Error bounds on the C2–C4 spin correlation in maleic anhydride

Maleic anhydride, C₄H₂O₃, is the planar ring O–C(O)–CH–CH–C(O), numbered 1 to 5 in that order, with O6 on C2 and O7 on C5. The ring atoms lie on a circle in the yz plane, with z pointing from its centre to O1 and numbers increasing from +z towards +y, and outside bonds are radial. Its bonds, and their symmetric copies, are O1–C2 = 1.38, C2–C3 = 1.49, C3–C4 = 1.35, C2–O6 = 1.19 and C–H = 1.09 Å. Ĥ is the Coulomb Hamiltonian of 8 π electrons (42 more are frozen) in 7 orbitals: π₁² π₂² π₃² π₄² of Hartree–Fock (RHF) in cc-pVDZ, and the 3 virtual π combinations closest to the STO-3G space. Its rounded integrals define a finite-basis problem, not the continuum one. Energies are in mEh, with totals counted from E(RHF) = −377.255 Eh. The Fock levels are π₁ −701 (45% on O1), π₂ −579 (31% each on O6 and O7), π₃ −506 (44% on O1), π₄ −438 (39% each on C3 and C4), π₅ 97 (22% each on C3 and C4), π₆ 280 (30% each on C2 and C5) and π₇ 330 (27% each on C3 and C4). Percentages are uncertified weights of orbitals on atoms and, below, of vectors in excitations i → a of the RHF determinant (only the largest are listed).

ψ is the lowest of 254 ¹A₁ states (in C₂v), and A is the C2–C4 spin correlation, the scalar product of the π spins on the two atoms, averaged over its C₂v images. Operators are projected on these states. Atomic orbitals are the valence STO-3G functions, projected on the active orbitals and Löwdin-orthogonalized. Enclose ⟨A⟩ in ψ from the means E, a and standard deviations σ, Δ of Ĥ, A in trial states φ: configuration interaction truncated by excitation rank. A sharp floor under the second level may be used. Bounds are rounded outwards. Widths are taken from the printed bounds; other table entries, intermediate steps and diagnostics use unrounded values.

As an exception, ratios quoted in the text come from the printed numbers. Bounds on sin θ and the margin after ± are rounded up, and the worst-case cos θ down.

On the ¹A₁ states, verified factorizations give A₋ = −0.75 ≤ A ≤ A₊ = 0.25. The determinant's Δ² = 0.154² is 20% π₂ π₄ → π₅ π₆, 15% π₂ π₄ → π₆ π₇ and 14% π₁ π₄ → π₇², and its σ² = 261² is 9.2% π₂ π₃ → π₅ π₆, 7.8% π₄² → π₅² and 6.9% π₃ π₄ → π₅ π₇. The second ¹A₁ level (29% π₂ → π₅), rounded down, is β = 301. A verified Cholesky factorization of Ĥ − β plus a rank-one term proves that only ψ lies below it (this step needs the whole matrix, and is not timed below).

Write ψ = φ cos θ + χ sin θ, with χ ⊥ φ. Any admixture of levels above β adds to the spread of φ's energy, so (Temple, Eckart) tan θ ≤ σ/(β − E), which for CISD is 83.02/(301 + 73.5): at worst, sin θ = 0.2165 and cos θ = 0.9762. If B ⪰ 0 has mean b in φ, Cauchy–Schwarz gives ⟨B⟩ ≥ ⟨ψ|B|φ⟩²/b ≥ (b cos θ − Δ sin θ)²/b for a positive bracket (Weinhold). Here a = 0.008 and Δ = 0.1822. For B = A + 0.75 the bracket is 0.758×0.9762 − 0.1822×0.2165 = 0.701, so ⟨A⟩ ≥ −0.75 + 0.701²/0.758 ≈ −0.11. For B = 0.25 − A the bracket is 0.242×0.9762 − 0.1822×0.2165 = 0.197, so ⟨A⟩ ≤ 0.25 − 0.197²/0.242 ≈ 0.09. Without Δ, the bound a ± (A₊ − A₋) sin θ = 0.008 ± 0.217 is 2.2 times as wide.

The same steps for each trial state, with the milliseconds taken to find it, give:
φ | dimension | ms | E | σ | a | Δ | sin θ ≤ | lower | upper
RHF | 1 | <0.1 | 0.0 | 261 | −0.005 | 0.154 | 0.656 | −0.47 | 0.22
CISD | 49 | 0.3 | −73.5 | 83.0 | 0.008 | 0.182 | 0.217 | −0.11 | 0.09
CISDT | 130 | 0.7 | −73.9 | 80.7 | 0.008 | 0.183 | 0.211 | −0.10 | 0.09
CISDTQ | 218 | 2 | −77.6 | 12.6 | 0.009 | 0.188 | 0.0332 | −0.005 | 0.022
CISDTQ5 | 247 | 3 | −77.6 | 11.3 | 0.009 | 0.188 | 0.0300 | −0.003 | 0.021

The RHF value, −0.0052, is first excluded by CISDTQ, and CISDTQ5 proves that correlation in this space raises ⟨A⟩ by 0.002 to 0.027. The sign of ⟨A⟩ is left open. The width at CISDTQ5 is 167% of 0.0144, the distance from RHF's −0.0052 to the uncertified true 0.0092.

Diagonalization (uncertified) gives E₀ = −77.66 and ⟨A⟩ = 0.0092, and locates the slack. For some of the trial states, the table compares the bound on sin θ that an exact E₀ would allow with the true value, and then shows what the error χ is made of and how much it changes ⟨A⟩:
φ | E − E₀ | Eckart's √((E − E₀)/(β − E₀)) | true sin θ | χ | cosine of χ and (A − a)φ | linear term, sin 2θ ⟨χ, Aφ⟩ | ⟨A⟩ − a
CISD | 4.2 | 0.11 | 0.054 | 74% quadruples | 0.067 | 0.0013 | 0.0014
CISDT | 3.7 | 0.100 | 0.050 | 88% quadruples | 0.086 | 0.0016 | 0.0016
CISDTQ | 0.059 | 0.013 | 0.0049 | 68% 6-fold excitations | 0.0049 | 8.9×10⁻⁶ | 8.2×10⁻⁶
CISDTQ5 | 0.045 | 0.011 | 0.0041 | 97% 6-fold excitations | 0.016 | 2.5×10⁻⁵ | 2.5×10⁻⁵

At CISDT, the bound on sin θ is 4.2 times the truth: it allows for an error only 379 above E₀, while the root-mean-square excitation is 1630. For CISDT, (A − a)φ is 94% doubles and χ mainly quadruples, and taking the two as parallel overstates the linear term 12-fold.

With CISDTQ5's sin θ ≤ 0.0300, the same quantity at some other places (* averaged over equivalent places) is bounded too:
place | range | RHF | a | Δ | lower | upper
O1–C2* | [−0.5, 0.25] | −0.046 | −0.045 | 0.144 | −0.055 | −0.036
C2–C3* | [−0.75, 0.25] | −0.024 | −0.034 | 0.214 | −0.048 | −0.021
C3–C4 | [−0.75, 0.25] | −0.325 | −0.451 | 0.369 | −0.474 | −0.428
C2–O6* | [−0.75, 0.25] | −0.278 | −0.382 | 0.262 | −0.398 | −0.365
O1–C3* | [−0.5, 0.25] | −0.0044 | −0.0043 | 0.0437 | −0.0074 | −0.0014
O1–O6* | [−0.5, 0.25] | −0.019 | −0.025 | 0.121 | −0.033 | −0.017
C2–C5 | [−0.75, 0.25] | −0.001 | 0.001 | 0.259 | −0.016 | 0.016

This proves the order C3–C4 < C2–O6 < {O1–C2, C2–C3, O1–O6} < {C2–C5, O1–C3, C2–C4}.